Two-electron density-matrix bounds for quartet MnC at 3.2 Å, (11e, 10o)

The bond is stretched from 1.58 to 3.2 Å. H is the Coulomb Hamiltonian of 11 electrons in the 10 natural orbitals of a ⁴A₂ CASSCF/cc-pVDZ solution, with 10 inner orbitals (6 a₁, 2 b₁, 2 b₂) kept full. This finite model is defined by its integrals in double precision, and its lower bounds say nothing about the continuum.

Orbitals (C2v labels; main atomic weights; outer means beyond the valence shells):
1 (a₁): C 2sσ
2 (a₁): σ; Mn 4s 84%, C 2p 12%
3 (b₁), 4 (b₂): π; Mn 3d 51%, C 2p 49%
5 (a₁): Mn 3dσ
6 (a₁), 7 (a₂): Mn 3dδ
8 (b₁), 9 (b₂): π*; C 2p 50%, Mn 3d 49%
10 (a₁): partly outer σ

The determinant Φ with occupations |2222111000⟩ and unpaired spins up lies at −1186.8969 hartree. E is H's lowest quartet eigenvalue, in millihartree (mEh) from there, and −E will be called the correlation energy. How closely does each positivity condition bound E, and what does it forbid?

Energy bounds are rounded outwards (lower ones down, upper ones up). The gaps and percentages that follow come from the printed numbers, and are rounded down where marked ≥.

⟨H⟩ is linear in the one- and two-electron density matrices (the moments), so its minimum under conditions that every state obeys is a lower bound, here certified in interval arithmetic. The minimizing moments are called the optimum. With annihilators a, occupations n = a†a and their total N, ⟨B†B⟩ ≥ 0 for any linear combination B of monomials aa (D), a†a† (Q) or a†a (G). For aaa (T1) or a†aa (T2), the three-electron terms cancel in ⟨B†B + BB†⟩ ≥ 0. T2′ is ⟨B†B + CC†⟩ ≥ 0, where C is of type a†aa and B adds single annihilators to it. The moments are averaged over the quartet (Ψ's below, too), and obey the sum rules ⟨S²⟩ = 15/4 and ⟨X(N − 11)⟩ = 0 for X = 1 or a†a. So the 11 electrons form 16 singlet and 39 triplet pairs, and the 9 holes 21/2 and 51/2. The 755 distinct moments fill blocks of these sizes.
operators | A₁ | A₂ | B₁ | B₂
D, Q, spin 0 | 22 | 9 | 12 | 12
D, Q, spin 1 | 12 | 9 | 12 | 12
G, spin 0 | 34 | 18 | 24 | 24
G, spin 1 | 34 | 18 | 24 | 24
T1, spin 1/2 | 93 | 73 | 82 | 82
T1, spin 3/2 | 24 | 32 | 32 | 32
T2, spin 1/2 | 284 | 220 | 248 | 248
T2, spin 3/2 | 117 | 105 | 114 | 114

H couples Φ by V = 475 mEh to a function with occupations |2211111110⟩ that lies Δ = 580 above it, so those two alone reach about Δ/2 − √(V² + Δ²/4) = −267. Full CI (5,008 ⁴A₂ functions) gives a state Ψ with the leading weights |2211111110⟩ 0.152, |2212111100⟩ 0.104, |2221111010⟩ 0.104, |2201111210⟩ 0.092, |2210111120⟩ 0.092, |2222111000⟩ 0.092 and occupations 1.997, 1.827, 1.034, 1.034, 1.000, 1.000, 1.000, 0.966, 0.966, 0.176. With such a weight, Φ may lie well above the Hartree–Fock determinant, which would make relative gaps look smaller. Ψ proves E ≤ −669.469 and is numerically exact, so a lower bound's gap to that is its own slack. Among cheaper upper bounds, CISD (250 functions) gives −514, CISDT (1,268 functions) gives −613 and CISDTQ (3,113 functions) gives −659.0, with excitations counted by orbital occupations.

In the ladder, Pauli caps each spin orbital at one electron. An eigenvalue is the least value of a condition's mean square over B with coefficients of norm 1, and the last column has those below −10⁻⁵ of the next two conditions, at each optimum.
conditions | E ≥ | gap | gap over −E | seconds | eigenvalues
D | −13446 | 12776.531 | 1908% | 0.3 | Q −4.5, G −17
D+Pauli | −12098 | 11428.531 | 1707% | 0.4 | Q −1.0, G −7.8
DQ | −5814 | 5144.531 | 768% | 0.5 | G −3.3, T1 −0.50
DG | −726.0 | 56.531 | 8.4% | 0.7 | Q −0.19, T1 −0.14
DQG | −679.74 | 10.271 | 1.5% | 0.8 | T1 −0.093, T2 −0.14
DQG+T1 | −675.30 | 5.831 | 0.87% | 2.7 | T2 −0.014, T2′ −0.026
DQG+T2 | −670.269 | 0.800 | 0.12% | 16 | T1 −0.0011, T2′ −0.0047
DQG+T1+T2 | −670.119 | 0.650 | 0.097% | 19 | T2′ −0.0028
DQG+T1+T2′ | −669.789 | 0.320 | 0.048% | 19 | –

D alone lets orbital 1 [C 2sσ] hold 5.12 electrons, and Pauli closes 11% of the D gap.

The D+Pauli optimum violates Q, for example on orbital 6 [Mn 3dδ]. For B = a†₆↑a†₆↓, B†B = (1−n₆↑)(1−n₆↓) = 1 − n₆↑ − n₆↓ + n₆↑n₆↓ has the rounded mean 0.000 in Ψ, but −1.000 in that optimum. In all, Q closes 55% of the D+Pauli gap. Imposing this inequality alone gains next to nothing.

The DQ optimum violates G, for example on orbitals 2 [σ] and 5 [Mn 3dσ]. For B = a†₂↑a₅↑, B†B = (1−n₂↑)n₅↑ = n₅↑ − n₂↑n₅↑ has the mean 0.046 in Ψ, but −1.097 in that optimum. In all, G closes 99.8% of the DQ gap. Imposing this inequality alone gains next to nothing. All of G on these 2 orbitals gains next to nothing.

The DG optimum violates Q, for example on orbitals 1 [C 2sσ], 3 [π] and 8 [π*]. Take B₁ = a†₃↑a†₈↓ and B₂ = a†₁↑a†₁↓.
rounded mean of | Ψ | DG
B₁†B₁ = (1−n₃↑)(1−n₈↓) = 1 − n₃↑ − n₈↓ + n₃↑n₈↓ | 0.067 | 0.068
B₂†B₂ = (1−n₁↑)(1−n₁↓) = 1 − n₁↑ − n₁↓ + n₁↑n₁↓ | 0.001 | 0.041
B₁†B₂ = a₈↓a₃↑a†₁↑a†₁↓ = a†₁↑a†₁↓a₈↓a₃↑ | 0.000 | −0.089
In the last column the cross term's size exceeds the Cauchy–Schwarz limit √(0.068×0.041) = 0.053. For B = B₁ + B₂, ⟨B†B⟩ = 0.068 + 0.041 − 2×0.089 = −0.069, against 0.068 in Ψ. In all, Q closes 82% of the DG gap. Imposing this 2×2 block alone gains next to nothing. All of Q on these 3 orbitals gives E ≥ −717.0, or 19% of the gain from Q.

The DQG optimum violates T1, for example on orbitals 3, 4 [π] and 6, 7 [Mn 3dδ]. Take B₁ = a₇↓a₄↑a₃↑ and B₂ = a₇↓a₇↑a₆↑ (braces are anticommutators).
rounded mean of | Ψ | DQG
{B₁†, B₁} = n₃↑n₄↑n₇↓ + (1−n₃↑)(1−n₄↑)(1−n₇↓) = 1 − n₃↑ − n₄↑ − n₇↓ + n₃↑n₄↑ + n₃↑n₇↓ + n₄↑n₇↓ | 0.266 | 0.265
{B₂†, B₂} = n₆↑n₇↑n₇↓ + (1−n₆↑)(1−n₇↑)(1−n₇↓) | 0.000 | 0.001
{B₁†, B₂} = [n₇↓ + (1−n₇↓)]a†₃↑a†₄↑a₇↑a₆↑ = a†₃↑a†₄↑a₇↑a₆↑ | 0.000 | −0.126
In the last column the cross term's size exceeds the Cauchy–Schwarz limit √(0.265×0.001) = 0.016. For B = B₁ + 2B₂, ⟨B†B + BB†⟩ = 0.265 + 4×0.001 − 4×0.126 = −0.235, against 0.266 in Ψ. In all, T1 closes 43% of the DQG gap. Imposing this 2×2 block alone gains next to nothing. All of T1 on these 4 orbitals gives E ≥ −679.72, or 0.5% of the gain from T1.

The DQG optimum violates T2, for example on orbitals 3, 4 [π] and 6, 7 [Mn 3dδ]. Take B₁ = a†₇↓a₆↑a₄↓ and B₂ = a†₃↓a₆↓a₆↑.
rounded mean of | Ψ | DQG
{B₁†, B₁} = n₄↓n₆↑(1−n₇↓) + (1−n₄↓)(1−n₆↑)n₇↓ = n₇↓ + n₄↓n₆↑ − n₄↓n₇↓ − n₆↑n₇↓ | 0.365 | 0.400
{B₂†, B₂} = (1−n₃↓)n₆↑n₆↓ + n₃↓(1−n₆↑)(1−n₆↓) | 0.000 | 0.002
{B₁†, B₂} = −[n₆↑ + (1−n₆↑)]a†₃↓a†₄↓a₇↓a₆↓ = −a†₃↓a†₄↓a₇↓a₆↓ | 0.000 | 0.126
In the last column the cross term's size exceeds the Cauchy–Schwarz limit √(0.400×0.002) = 0.028. For B = B₁ − 3B₂, ⟨B†B + BB†⟩ = 0.400 + 9×0.002 − 6×0.126 = −0.338, against 0.365 in Ψ. In all, T2 closes 92% of the DQG gap. Imposing this 2×2 block alone gains next to nothing. All of T2 on these 4 orbitals gives E ≥ −679.72, or 0.2% of the gain from T2.

The DQG+T1 optimum violates T2, for example on orbitals 1 [C 2sσ] and 3 [π]. For B = a†₁↓a₃↓a₁↑, {B†, B} = n₁↑(1−n₁↓)n₃↓ + (1−n₁↑)n₁↓(1−n₃↓) = n₁↓ − n₁↑n₁↓ + n₁↑n₃↓ − n₁↓n₃↓ has the mean 0.0002 in Ψ, but −0.0009 in that optimum. In all, T2 closes 89% of the DQG+T1 gap. Imposing this inequality alone gains next to nothing. All of T2 on these 2 orbitals gains next to nothing.

T2′ closes 51% of the DQG+T1+T2 gap. Its eigenvalue −0.0028 at that optimum belongs to B = 0.62 a₁₀↑ + 0.37 a₂↑ − 0.35 a₅↑ − 0.21 n₂↓a₁₀↑ − 0.21 a†₂↓a₁₀↓a₂↑ + …

The optima's moments, here and above, are uncertified. In this selection, n with no arrow counts both spins, and S is an orbital's spin.
rounded mean of | Ψ | DQG+T1+T2′ | DQG+T1 | DQG | DQ
n₁ | 1.997 | 1.996 | 1.990 | 1.988 | 1.010
n₂ | 1.827 | 1.824 | 1.798 | 1.784 | 1.379
n₃, n₄ | 1.034 | 1.044 | 1.051 | 1.074 | 1.000
n₅ | 1.000 | 1.001 | 1.005 | 1.003 | 1.003
n₆ | 1.000 | 1.000 | 1.005 | 1.002 | 1.251
n₇ | 1.000 | 1.000 | 1.005 | 1.002 | 1.249
n₈, n₉ | 0.966 | 0.956 | 0.941 | 0.925 | 1.000
n₁₀ | 0.176 | 0.179 | 0.213 | 0.223 | 1.107
a†₈↑a†₈↓a₃↓a₃↑ | −0.297 | −0.297 | −0.296 | −0.304 | −0.816
a†₁₀↑a†₁₀↓a₂↓a₂↑ | −0.200 | −0.200 | −0.230 | −0.269 | 0.000
a†₁₀↑a†₁₀↓a₁↓a₁↑ | −0.035 | −0.035 | −0.056 | −0.063 | 0.000
S₆·S₇ | 0.250 | 0.250 | 0.247 | 0.249 | 0.000
S₅·S₆ | 0.250 | 0.250 | 0.248 | 0.249 | 0.001

So −669.789 ≤ E ≤ −669.469. CISD provably holds at least 514/679.74 ≥ 75.6% of the correlation energy by DQG, and 514/669.789 ≥ 76.7% by DQG+T1+T2′.